9 particles with the Riesz repulsion 1/r⁶ in a periodic 2D cell

9 identical classical particles lie in a periodic cell of area 9, which is a 60° rhombus. They and their images interact by v(r) = 1/r⁶. Enclose e₀, the least value of the energy per particle e.

Bounds, including the one on the difference from the infinite crystal, are rounded outwards (lower ones down, upper ones up). Gaps come from the printed bounds.

The edges are 3.224, 3.224, and the wave exp(2πik·x) with indices (n₁ n₂) has k² = q/7.794, where q = n₁² + n₂² − n₁n₂. Take Ewald's split v = s + w with s = ∫ exp(−τr²) τ² dτ/Γ(3) over τ > π, and let a hat denote the Fourier transform. Then e = b + ½ Σ s(r) + ½ Σ m ŵ(k). The first sum is over a particle's partners and images, averaged over particles, and the second over k ≠ 0, with m = |Σ exp(2πik·x)|²/81. The constant is b = [ŵ(0) − w(0)]/2 = 1.2919282. Both sums are nonnegative, so e₀ ≥ 1.291.

A Bravais lattice fits if its reciprocal basis has integer indices with determinant ±9. The best found are:
basis | q | first three r (partners) | ½ Σ s | ½ Σ m ŵ | e, at most
(3 0) (0 3) | 9, 9 | 1.075 (6), 1.861 (6), 2.149 (6) | 0.5805543 | 0.1981458 | 2.0706283
(1 3) (3 0) | 7, 9 | 0.948 (2), 1.075 (2), 1.291 (2) | 0.859 | 0.249 | 2.400
(1 2) (5 1) | 3, 21 | 0.62 (2), 1.241 (2), 1.641 (4) | 15.43 | 1.30 | 18.1
(1 0) (5 9) | 1, 61 | 0.358 (2), 0.716 (2), 1.075 (2) | 475.6 | 4.8 | 482
None of 304 numerical descents beats the first.

Following Delsarte and Yudin, move a function g(x) = Σ g_k cos(2πk·x)/9 from the first sum to the second. Both stay nonnegative if g lies below s summed over images and g_k ≥ −ŵ(k), and the bound rises by [g₀ − g(0)]/2. Linear programs find g, and Taylor bounds on boxes prove the inequality. Gaps are relative to the 0.779 between b and the upper bound. Unused waves have g_k = 0, so their ½ Σ m ŵ is dropped, which is listed for the best trial on the same scale. The relaxed (dual) optimum can give an unused wave an impossible m ≤ −0.002, and the first with k² < 5.5 is named.
q up to | waves | lower bound | gap | dropped | violated | seconds
1 | 6 | 1.532 | 69% | 25% | m(2 1) = −0.31 | 0.1
4 | 18 | 1.872 | 25% | 25% | – | 0.1
7 | 30 | 1.872 | 25% | 25% | – | 0.04
16 | 60 | 2.0705616 | 0.0086% | under 0.1% | – | 0.2 (second of two passes)
25 | 90 | no gain | – | under 0.1% | – | 0.05
39 | 150 | 2.0706266 | 0.00022% | under 0.1% | – | 0.06 (second of two passes)
So 2.0706266 ≤ e₀ ≤ 2.0706283. The smallest gaps also reflect the solver's tolerance, which tightens from row to row.

Some waves of the best certificate, with m averaged over those related by symmetry (uncertified; 0 means zero within the solvers' tolerance):
indices | number | q | k | ŵ | ŵ + g_k | m, relaxed | m, trial
(1 1) | 6 | 1 | 0.358 | 3.97 | 6.57 | 0 | 0
(2 1) | 6 | 3 | 0.620 | 1.29 | 1.89 | 0 | 0
(2 2) | 6 | 4 | 0.716 | 0.762 | 0.838 | 0 | 0
(3 2) | 12 | 7 | 0.948 | 0.171 | 0.00061 | 0 | 0
(3 3) | 6 | 9 | 1.075 | 0.0660 | 0 | 1 | 1
(4 2) | 6 | 12 | 1.241 | 0.0164 | 0.0013 | 0 | 0
(4 3) | 12 | 13 | 1.291 | 0.0104 | 0.00099 | 0 | 0
(4 4) | 6 | 16 | 1.433 | 0.00267 | 0.0063 | 0 | 0
(5 3) | 12 | 19 | 1.561 | 0.000703 | 0.0092 | 0 | 0

The infinite triangular crystal has e = 2.0706283. The trial matches that, and nothing in this cell is more than 1.7×10⁻⁶ lower.